The saturation field of the spin-1 Heisenberg ladder with unequal legs, and with four-spin exchange

Each cell n ∈ ℤ has spins aₙ and bₙ of length 1 (ħ = 1), and

H = H₀ − h Sᶻ_total, with H₀ = Σₙ [aₙ·aₙ₊₁ + 0.5 bₙ·bₙ₊₁ + 0.75 aₙ·bₙ − (aₙ·aₙ₊₁)(bₙ·bₙ₊₁)].

Bracket h_sat, the least h at which the polarized state is a ground state.

Bounds, and their ratios to the one-magnon threshold h₁, are rounded outwards (lower ones down, upper ones up). Those ratios and the excesses come from the printed numbers.

The polarized state has ⟨H₀⟩ = 1 + 0.5 × 1 + 0.75 × 1 − 1 = 1.25 per cell. A magnon (one spin lowered by a step) of momentum k costs an eigenvalue of h + T, where the Hermitian matrix T has

T_aa = −0.75, T_bb = 0.25 − cos k, T_ab = 0.75.

With u = cos k, det(h + T) = h² − uh − 0.5h + 0.75u − 0.75. This is h(h − 1.5) at k = 0 and (h − 1)(h + 1.5) at k = π. Over all k, the largest root in h occurs at k = 0. Below it a magnon lowers the energy, so h_sat ≥ h₁ = 1.5, where det(h + T) = −0.75(u − 1).

N magnons that change H₀ by E prove h_sat ≥ −E/N. A site named twice is lowered twice. On Bloch sums of the magnon pairs a₁b₁, a₁a₂, a₁b₂ and b₁a₂ with momentum 0, H₀ changes by [[−3.75, 0, 1.5, 1.5], [0, −1.5, 0.75, 0.75], [1.5, 0.75, −1.5, −1], [1.5, 0.75, −1, −1.5]], with lowest level at most −5.4431, so h_sat ≥ 2.7215, above h₁. Each row below limits the span from the first magnon to the last, in sites ordered a₁, b₁, a₂, …, which cramps the larger N.

N | greatest span | states | momentum | mean span | h_sat ≥ | above h₁?
2 | 48 | 98 | 0 | 1.4 | 2.8298 | yes
3 | 24 | 648 | π | 2.1 | 3.0110 | yes
4 | 12 | 860 | 0 | 3.0 | 3.1795 | yes
5 | 8 | 756 | π | 5.0 | 3.0659 | yes
6 | 6 | 432 | 0 | 5.0 | 2.7965 | yes

The four magnons favour a₁a₁b₁b₁ (14%), a₁b₁a₂b₂ (8.8%) and a₁b₁b₁a₂ (8.0%), with the rest spread over other configurations. A matrix-product state of bond dimension 16 has ⟨H₀⟩ ≤ −3.46373 and ⟨Sᶻ⟩ ≥ 0.57727 per cell, which gives h_sat ≥ (1.25 + 3.46373)/(2 − 0.57727) ≥ 3.3131.

From above, H is the sum of the translates of

K = a₁·a₂ + (1/2) b₁·b₂ + (3/8) (a₁·b₁ + a₂·b₂) − (a₁·a₂)(b₁·b₂) − h[(1/2) (aᶻ₁ + aᶻ₂ + bᶻ₁ + bᶻ₂)],

whose polarized state lies below all its states with 1, 2, 3 and 4 magnons beyond h ≈ 1.500, 3.702, 4.081 and 4.213 respectively (no larger number needs more than the highest of these), so h_sat ≤ 4.213. Longer runs of sites, and added terms that cancel between translates, give these upper bounds:

best cluster tried of each length | equal shares | best terms added | excess over 3.3131 | time
a₁…b₂ | 4.213 | 4.213 | 27% | 0.1 s
a₁…a₃ | 4.564 | 3.706 | 12% | 0.3 s
a₁…b₃ | 4.213 | 3.519 | 6.2% | 1 s

So 3.3131 ≤ h_sat ≤ 3.519, which is 2.2 to 2.4 times h₁. The lower bound comes from the matrix-product state, and the upper from the row a₁…b₃, by separate certificates that are not printed.

With coupling g on (aₙ·aₙ₊₁)(bₙ·bₙ₊₁), and 2, 3 and 4 magnons kept within spans of only 32, 16 and 10 sites, which can understate or hide their binding:

g | h₁ | reached at | from 2 to 4 magnons | best upper bound on a₁…b₃
−0.25 | 4 | k = π | not needed | 4.0001
−0.5 | 3 | k = π | 3.2823 (N = 3) | 3.4622
−1.5 | 1.5 | k = 0 | 3.3814 (N = 4) | 3.7083
−2 | 1.5 | k = 0 | 3.6507 (N = 4) | 3.9773
−3 | 1.5 | k = 0 | 4.2501 (N = 4) | 4.6161